Is there a gap in a qutrit chain with the move 11 ↔ 20?

Each site of an infinite chain has the states |0⟩, |1⟩, |2⟩, and H = Σhᵢ, where hᵢ acts on 2 consecutive sites as P₁ + 2P₂, with orthogonal projectors on
P₁: |11⟩ − |20⟩
P₂: the span of |01⟩, |12⟩
Bound Δ, the infimum of the positive spectrum over all finite defects and domain walls between zero-energy states.

All bounds are rounded outwards (lower ones down, upper ones up). The percentage width comes from the printed bounds.

The moves conserve the count N(1) + 2N(2). Up to period 3, the repeating patterns on which no term acts are 0, 2 and 021.

Upper bounds. H maps a finite defect in such patterns only to other shapes and positions of it, and any positive level among these is at least Δ. A search of thousands of defects for low levels gave these examples:
- …222 000… and …222 11 000… form a closed class, which stays in place. On it 2H = [[1,−1], [−1,1]]. Here there is 1 zero mode, and the next level is 1.
- …000 11 222… and …000 20 222… form a closed class, which stays in place. On it 2H = [[9,−1], [−1,1]]. Here the lowest level is (5 − √17)/2 ≤ 0.4385.
- …000 2 000… and …000 11 000… form a closed class, which stays in place. On it 2H = [[1,−1], [−1,5]]. Here the lowest level is (3 − √5)/2 ≤ 0.381967.

On 3 sites, h₁+h₂ splits the strings on which it acts into connected classes:
001 (and 5 more with this spectrum): 2
011 020 (and 1 more with this spectrum): [[5,−1], [−1,1]]/2, characteristic polynomial x² − 3x + 1, eigenvalues (3 − √5)/2, (3 + √5)/2
012: 4
110 200 (and 1 more with this spectrum): [[1,−1], [−1,1]]/2, eigenvalues 0, 1
111 120 201: [[2,−1,−1], [−1,5,0], [−1,0,5]]/2, characteristic polynomial (2x − 5)(2x² − 7x + 4), eigenvalues (7 − √17)/4, 5/2, (7 + √17)/4

A short certificate, checked exactly, is M = 0.28{h₁,h₂} + 0.45{h₂,h₃} + 0.27{h₃,h₄} + 0.5{h₁,h₃} + 0.5{h₂,h₄} + {h₁,h₄} + ΣᵢΣ_P aᵢ(P) g(P) Pᵢ ≥ 0, where h = Σg(P) P:
projector | g | a₁, a₂, a₃, a₄ | g − Σa
P₁ | 1 | 0.12, 0.31, 0.31, 0.11 | 0.15
P₂ | 2 | 0.26, 0.67, 0.67, 0.25 | 0.15
The anticommutators have total weight 1 at each distance up to 3, as in H², and farther terms commute and have products ≥ 0. So the translates of M add up to at most H² − 0.15H, and Δ ≥ 0.15.

Lower bounds. Let εₘ be the least nonzero level of m consecutive terms with open ends. Terms more than 1 apart commute, so their products are ≥ 0, and ‖h‖ ≤ 2. Squaring the block and adding its translates, as Knabe did, then gives Δ ≥ (mεₘ − 2)/(m − 1). Gosset and Mozgunov's weights j(m + 1 − j) on the terms give (ε₇ − 1/6) at m = 7. More flexibly, a semidefinite program makes Σᵢⱼhᵢhⱼ/(m − |i − j|) − γΣhᵢ/m + Y⊗1 − 1⊗Y ≥ 0 on the block, where Y acts on the excited states of m − 1 terms, within each class of strings that they connect. Over all translates Y cancels and only distant products are missing, so H² ≥ γH and Δ ≥ γ.
m | largest matrix | εₘ ≥ | in the class of | Knabe | Gosset–Mozgunov | unknowns in Y | γ | seconds
2 | 3 | 0.3819 | 011 | none | none | 3 | fails (≈ −0.34) | 0.01
3 | 5 | 0.3819 | 0011 | none | none | 21 | 0.38177 | 0.1
4 | 8 | 0.3819 | 00011 | none | none | 91 | 0.381965 | 0.4
5 | 13 | 0.3819 | 000011 | none | 0.105 | – | not run | 0.1
6 | 21 | 0.3819 | 0000011 | 0.0582 | 0.173 | – | not run | 0.3
7 | 34 | 0.3819 | 00000011 | 0.112 | 0.215 | – | not run | 0.6

What mattered at m = 4. Each version of that inequality is limited by a worst block state (uncertified), whose products at distance 0, 1, … add up to about the best γ, in units of its energy.
version | % of its energy in the leading parts of h | products by distance | γ
Y = 0 | P₁: 68, P₂: 32 | 1.3244, −1.2484, ≈0, ≈0 | 0.0759
no products beyond distance 1 | P₁: 67, P₂: 33 | 1.333, −1.333 | none
full | P₁: 72, P₂: 28 | 1.276, −0.894, ≈0, ≈0 | 0.381965

So 0.381965 ≤ Δ ≤ 0.381967, a width of under 0.001% of the upper bound.